A spin-1 Coulomb problem with Rashba coupling

In effective atomic units, H = ½p² + 0.25(S_xp_y − S_yp_x) − 1/r, with spin-1 matrices S. Enclose E, the lowest level with J_z = L_z + S_z = 0, in the 2D continuum.

Bounds are rounded outwards (lower ones down, upper ones up), and each ε up to which W ≥ 0 is proved is rounded down. Gaps and percentages come from the printed numbers.

Without the attraction, H₀ has the lowest band ½p² − √((0.25p_y)² + (0.25p_x)²). Its minimum is at |p| = 0.25, where the energy is E₀ = −0.25²/2 = −0.03125.

Absorbing the coupling into a matrix gauge field costs at most (0.0625 + 0.0625)/2, so the diamagnetic inequality gives E ≥ −2 − 0.0625 = −2.0625. Giving 0.44p² to the attraction puts its lowest level in this sector, n = 1/2, at −2/0.88. Then the band of H₀ − 0.44p² starts at −0.25²/0.24 = −25/96. Together, E ≥ −2.534. From above, the trial function e^(−λr) with n, m, spin = 1/2, 0, 0 has ⟨H⟩ = 0.5λ² − 2λ, and λ = 2 gives E ≤ −2.

To prove E ≥ ε, show that H − ε has no negative eigenvalue. For a share t of the kinetic energy, write H − ε = [t(p² + λ²)/2 − 1/r] + W. The bracket is diagonal in the Sturmians, which are Coulomb functions with the common exponent λ and ⟨1/r⟩ = 1. Its entries are tλn − 1, with n = radial nodes + |m| + ½, so only the first few are negative. If W ≥ 0, then W ≥ WP(PWP)⁻¹PW for any projector P (Aronszajn), and with P on a few Sturmians that leaves a finite matrix. For one function φ, with w = ⟨s, Wφ⟩ on each Sturmian s, the determinant changes sign, so that one negative eigenvalue is lifted, if ⟨φ, Wφ⟩ + Σw²/(tλn − 1) < 0. Sturmians left out of a table have w = 0.

Take t = 0.89, λ = 2 and ε = −2.067. Then the band of H₀ − 0.445p² starts at −0.25²/0.22 = −25/88. That is at least ε + tλ²/2 = −0.287, so W ≥ 0. For the single Sturmian φ with n, m, spin = 1/2, 0, 0,
  Wφ = [0.11/r + 0.067 + 0.25(S_xp_y − S_yp_x)]φ.
The table has each operator's element between s and φ at λ = 1. By scaling, w is their sum with the weights 0.067/2 = 0.0335 and 0.25, plus 0.11 for s = φ.
s (n, m, spin) | overlap | S_xp_y − S_yp_x | w | tλn − 1 | w²/(tλn − 1)
1/2, 0, 0 | 1/2 | 0 | 0.12675 | −0.11 | −0.14605
3/2, 0, 0 | −1/2 | 0 | −0.016750 | 1.67 | 1.68e-4
3/2, 1, −1 | 0 | 1/2 | 0.12500 | 1.67 | 0.0093563
3/2, −1, +1 | 0 | −1/2 | −0.12500 | 1.67 | 0.0093563
The last column and ⟨φ, Wφ⟩ = 0.12675 add up to −4.2e-4 < 0. That lifts the bracket's only negative entry, so E ≥ −2.067.

Now P takes all Sturmians with n ≤ N. The upper bound is Rayleigh–Ritz's in the same shells, with its own λ, and both are checked in interval arithmetic.
N | functions | λ | t | lower | upper | gap/binding | seconds, given λ
1/2 | 1 | 2 | 0.89 | −2.0657 | −2.000 | 0.032 | 0.007
3/2 | 4 | 2 | 0.889 | −2.061820 | −2.06155 | 1.3e-4 | 0.009
5/2 | 7 | 2 | 0.889 | −2.0617968 | −2.0617948 | 9.8e-7 | 0.009
The binding energy obeys 2.0305448 ≤ E₀ − E ≤ 2.0305468, and relative gaps use its lower end. The earlier lower bounds fall short of the best upper one by 0.035% (diamagnetic inequality), 23% (shared kinetic energy) and 0.26% (one-function projection).

Perturbation theory from −2 adds −0.0625 (|m| = 1) at second order. Its total, −2.062500, is below the best lower bound by 0.035% of the binding energy.

At N = 3/2 and λ = 2, a small t leaves more Sturmians with tλn < 1, and a large t makes W ≥ 0 fail sooner:
t | 1/(tλ) | W ≥ 0 is proved up to ε = | lower
0.09 | 5.56 | −0.215 | none found
0.2 | 2.50 | −0.440 | none found
0.5 | 1.00 | −1.063 | −2.06221
0.889 | 0.562 | −2.060 | −2.061820
0.94 | 0.532 | −2.401 | −2.401

The best Ritz function's moments (uncertified), with the first trial's in brackets, are ⟨1/r⟩ ≈ 4.00 (4.00), ⟨r⟩ ≈ 0.500 (0.500) and ⟨S_xp_y − S_yp_x⟩ ≈ −0.489 (0). The weights of abs(m) = 0 and 1 are 0.9779 and 0.0221.

Varying a factor on the coupling:
factor | E₀ | binding at least | at most
0.3 | −0.002813 | 2.0028 | 2.0029
0.7 | −0.01531 | 2.0151 | 2.0152
1 | −0.03125 | 2.0305 | 2.0306
1.4 | −0.06125 | 2.0586 | 2.0587

The sector's lowest level of H + g(S_xp_y − S_yp_x) is concave in g, and its slope is the mean ⟨S_xp_y − S_yp_x⟩. So the chords between lower bounds at ±g and E ≤ −2.0617948 enclose that mean.
g | lower at g | lower at −g | mean ≥ | ≤
0.07 | −2.1005586 | −2.0322074 | −0.56 | −0.42
0.007 | −2.0652654 | −2.0584199 | −0.496 | −0.482
0.0008 | −2.0621886 | −2.0614063 | −0.4923 | −0.4856